Random pinning in a harmonic square tube: the zero-point energy

Atoms of mass 1 on the infinite square tube (four legs, joined by a ring of rungs at every step) have one displacement x each. A site has 2 leg bonds and 2 rung bonds. A bond costs ½K(x_i − x_j)², with K = 1 (leg) and 2 (rung), and each site has a tether x². Independently, with probability 1/5, each tether has its stiffness multiplied by 4.
Bound the quantum ground-state energy per atom, e, with ħ = 1.

Bounds and ranges, including those in percent, are rounded outwards (lower ends down, upper ends up). Gaps and other percentages come from the printed bounds.

Let ξ = 1 or 4 be the factor on a tether's stiffness, so that ξ_k = ⟨ξᵏ⟩ = 1.6, 4, 13.6, 52. With D the force-constant matrix in mass-weighted coordinates, e = ½ tr √D per atom. This is 1.382394 to 1.382395 if every ξ = 1, and 1.858422 to 1.858423 if every ξ = 4. It is jointly concave in the ξ's and, as a trace norm, jointly convex in their square roots. By Jensen's inequality, the uniform crystal with ξ = 1.6 gives e ≤ 1.4919, and that with ξ = 1.44 = ⟨√ξ⟩² gives e ≥ 1.4636. Raising one ξ lowers D^(−1/2), and with it the slope of e in any other, so e is also concave in the probability. Two pure domains thus give e ≥ 4/5 × 1.382394 + 1/5 × 1.858422 ≥ 1.4775.

At most μ₀ = 1 mode per atom can have ω > 0. The moments μ_k = tr Dᵏ per atom are sums over closed walks on the atoms. Staying has the weight (6 + 2ξ)/m, and stepping along a bond −K/m. Using one tether j times brings a factor ξ_j:
μ₁ = 6 + 2ξ₁ = 9.2
μ₂ = 46 + 24ξ₁ + 4ξ₂ = 100.4
μ₃ = 396 + 276ξ₁ + 72ξ₂ + 8ξ₃ = 1234.4
μ₄ = 3686 + 3168ξ₁ + 1024ξ₂ + 80ξ₁² + 192ξ₃ + 16ξ₄ = 16498.8

Now 2e sums ω over the modes, and μ_k sums ω²ᵏ. By Hölder's inequality, e ≤ ½√(μ₀μ₁) ≤ 1.5166 and e ≥ ½√(μ₁³/μ₂) ≥ 1.3924. Polynomials that are nonnegative for ω ≥ 0 and have no odd power beyond ω, summed over the modes, do better:
(ω − 3)⁴(ω² + 12ω + 45) = ω⁶ − 45ω⁴ + 1215ω² − 3888ω + 3645 ≥ 0, so 7776e ≤ 3645μ₀ + 1215μ₁ − 45μ₂ + μ₃, or e ≤ 1.4840.
ω(ω − 3)²(ω − 4)²(61ω³ + 854ω² + 4309ω + 8232) = 61ω⁸ − 3194ω⁶ + 64621ω⁴ − 762480ω² + 1185408ω ≥ 0, so 2370816e ≥ 762480μ₁ − 64621μ₂ + 3194μ₃ − 61μ₄, or e ≥ 1.4607.

Such polynomials with n double roots need the moments up to μ_2n, and the best roots are Gauss nodes. The moments are exact, from an expansion in the fluctuations of ξ with the listed number of terms.
n | μ_2n/μ_(2n−1) | terms | e ≥ | e ≤ | gap/upper bound | seconds from n − 1 to n
2 | 13.4 | 21 | 1.4654 | 1.4818 | 1.1% | 0.003
3 | 14.8 | 63 | 1.4758 | 1.4791 | 0.22% | 0.003
4 | 15.6 | 178 | 1.47804 | 1.47874 | 0.047% | 0.005
5 | 16.0 | 483 | 1.478555 | 1.478685 | 0.0088% | 0.006
6 | 16.3 | 1271 | 1.478648 | 1.478678 | 0.0020% | 0.01
7 | 16.6 | 3264 | 1.478669 | 1.478677 | 0.00054% | 0.03
In all, 1.478669 ≤ e ≤ 1.478677.

The random mixture lies 0.072% to 0.073% above two pure domains. At other probabilities, with n = 14:
probability | μ₁ | μ₂ | e ≥ | e ≤ | excess over domains
0.1 | 8.6 | 87.2 | 1.430614 | 1.430615 | 0.043% to 0.044%
0.25 | 9.5 | 107 | 1.502650 | 1.502651 | 0.083% to 0.084%
0.5 | 11 | 140 | 1.622000 | 1.622001 | 0.098% to 0.099%
0.75 | 12.5 | 173 | 1.740561 | 1.740562 | 0.065% to 0.066%
0.9 | 13.4 | 192.8 | 1.811357 | 1.811358 | 0.029% to 0.030%